Ground-state bootstrap of a Fermi–Pasta–Ulam–Tsingou chain with fixed ends

On the whole of ℝ², with ħ = 1, H = ½(p_x² + p_y²) + V and
  V = −[x² + (y − x)² + y²] + 0.25[x⁴ + (y − x)⁴ + y⁴] + 2y².
Bound the ground energy E₀ on both sides.

Bounds, including derived ones, are rounded outwards (lower ones down, upper ones up). Widths and growth factors come from the printed numbers, and keep two significant digits.

Expanded, V = 0.5x⁴ − x³y + 1.5x²y² − xy³ + 0.5y⁴ − 2x² + 2xy. The ground state is invariant under (x, y) → (−x, −y). The partial derivatives of V are
  V_x = 2x³ − 3x²y + 3xy² − y³ − 4x + 2y
  V_y = −x³ + 3x²y − 3xy² + 2y³ + 2x
Stationarity, ⟨[H, O]⟩ = 0, gives
  O = xp_x: ⟨p_x²⟩ = 2⟨x⁴⟩ − 3⟨x³y⟩ + 3⟨x²y²⟩ − ⟨xy³⟩ − 4⟨x²⟩ + 2⟨xy⟩
  O = yp_y: ⟨p_y²⟩ = −⟨x³y⟩ + 3⟨x²y²⟩ − 3⟨xy³⟩ + 2⟨y⁴⟩ + 2⟨xy⟩
  O = xp_y − yp_x: −⟨x⁴⟩ + ⟨x³y⟩ − ⟨xy³⟩ + ⟨y⁴⟩ + 2⟨x²⟩ + 4⟨xy⟩ − 2⟨y²⟩ = 0
So E₀ = ⟨ε⟩, with ε = 1.5x⁴ − 3x³y + 4.5x²y² − 3xy³ + 1.5y⁴ − 4x² + 4xy.

Every state has ⟨O†O⟩ ≥ 0, and the ground state also has ⟨O†[H, O]⟩ ≥ 0, as O cannot lower its energy. For O = ∂_x + W, with a polynomial W, these are ⟨P⟩ ≥ 0 and ⟨N⟩ ≥ 0, where
  P = xV_x + W² − W_x, N = ½V_xx − 2WV_x + 0.5|∇W|², and likewise in the other variables.

From below:
  O = ∂_x + 0.3x: P₁ = 2x⁴ − 3x³y + 3x²y² − xy³ − 3.91x² + 2xy − 0.3
  O = ∂_y + 2y: P₂ = −x³y + 3x²y² − 3xy³ + 2y⁴ + 2xy + 4y² − 2
  ε − 0.5P₁ − 0.5P₂ = 0.5x⁴ − x³y + 1.5x²y² − xy³ + 0.5y⁴ − 2.045x² + 2xy − 2y² + 1.15
This equals −1 + vᵀGv, where the positive pivots of G's Gaussian elimination show that it is a sum of squares:
  v = (y², xy, x², 1), G = [0.5, −0.5, 0.49, −1; −0.5, 0.52, −0.5, 1; 0.49, −0.5, 0.5, −1.0225; −1, 1, −1.0225, 2.15], pivots ≈ 0.50, 0.020, 0.015, 0.028
Hence E₀ ≥ −1.

From above:
  O = ∂_x + 1.44x + 0.138y: N₃ = −5.76x⁴ + 8.088x³y − 7.812x²y² + 2.052xy³ + 0.276y⁴ + 14.52x² − 7.656xy + 0.948y² − 0.953678
  O = ∂_y + 0.138x + 2.21y: N₄ = 0.276x⁴ + 3.592x³y − 12.432x²y² + 12.708xy³ − 8.84y⁴ + 0.948x² − 11.84xy + 3y² + 2.451572
  −ε − 0.28N₃ − 0.23N₄ = 0.04932x⁴ − 0.0908x³y + 0.54672x²y² − 0.4974xy³ + 0.45592y⁴ − 0.28364x² + 0.86688xy − 0.95544y² − 0.29683172
This equals −1.03 + vᵀGv:
  v = (y², xy, x², 1), G = [0.45592, −0.2487, 0.09, −0.47772; −0.2487, 0.36672, −0.0454, 0.43344; 0.09, −0.0454, 0.04932, −0.14182; −0.47772, 0.43344, −0.14182, 0.73316828], pivots ≈ 0.46, 0.23, 0.031, 0.023
Hence E₀ ≤ 1.03.

Give weight 1 to x and y and weight 2 to each momentum. Both conditions, for all O up to a total weight, and stationarity, for products of two such O, form a semidefinite program in the moments. Its least and greatest ⟨H⟩ bound E₀, and its duals are checked exactly. The width between the bounds is relative to the zero-point energy, E₀ − min V ≈ 2.09.

constraints | free moments | lower | upper | width | seconds
⟨V⟩ with position moments only | 8 | −2.0001 | none | — | 0.01
weight 2, without ⟨O†[H, O]⟩ ≥ 0 | 7 | −0.93 | none | — | 0.01
weight 2 (8 operators) | 7 | −0.93 | 0.58 | 0.72 | 0.02
weight 3 (16 operators) | 15 | 0.009 | 0.39 | 0.18 | 0.04
weight 4 (30 operators) | 24 | 0.08923 | 0.146 | 0.027 | 0.1
weight 5 (50 operators) | 39 | 0.090119 | 0.09038 | 1.2×10⁻⁴ | 0.5
weight 6 (80 operators) | 55 | 0.09014698 | 0.09014712 | 6.7×10⁻⁸ | 2

Trial states give E₀ ≤ 0.177 (Hartree product) and E₀ ≤ 0.09014706 (44 oscillator states a variable). The bootstrap's upper bound passes the first at weight 4.

With constraints left out at weight 5, each bound's distance from the opposite end of the best interval, [0.09014698, 0.09014706], grows by the factor in brackets:

restriction | lower | upper
momenta appear in no product | −0.04 (×4600) | 0.42 (×1400)
no product of two momenta | 0.08980 (×12) | 0.180 (×390)
no O above weight 2 mixes variables | 0.054 (×1300) | 0.24 (×640)
⟨O†[H, O]⟩ ≥ 0 only to weight 4, stationarity kept | 0.08923 (×33) | 0.146 (×240)
no O of weight 5 acts on y | 0.08950 (×23) | 0.135 (×190)

The same constraints bound other means. The further columns are uncertified.

mean of | certified at weight 5 | a loose optimum at weight 2, without ⟨O†[H, O]⟩ ≥ 0 | Hartree product state
x² | [1.13998, 1.14045] | 1.806 | 1.00
y² | [0.26821, 0.26824] | 0.25 | 0.24
xy | [0.07628, 0.07636] | 0.015 | 0 within 10⁻⁴
x⁴ | [2.4376, 2.4391] | 3.598 | 1.91
p_x² | [0.53789, 0.53863] | 0.14 | 0.53

The loose optimum has ⟨x⁴⟩/⟨x²⟩² = 1.10, while the true ratio is in [1.874, 1.877]. The covariance of x and y is in [0.07628, 0.07636], so they are correlated. O = x + 0.01y − 0.1x³ + 0.04x²y − 0.03xy² has zero mean, ⟨O[H, O]⟩ ≤ 0.2658 and ⟨O²⟩ ≥ 0.7225, so E₁ − E₀ ≤ 0.368 (diagonalization gives 0.348).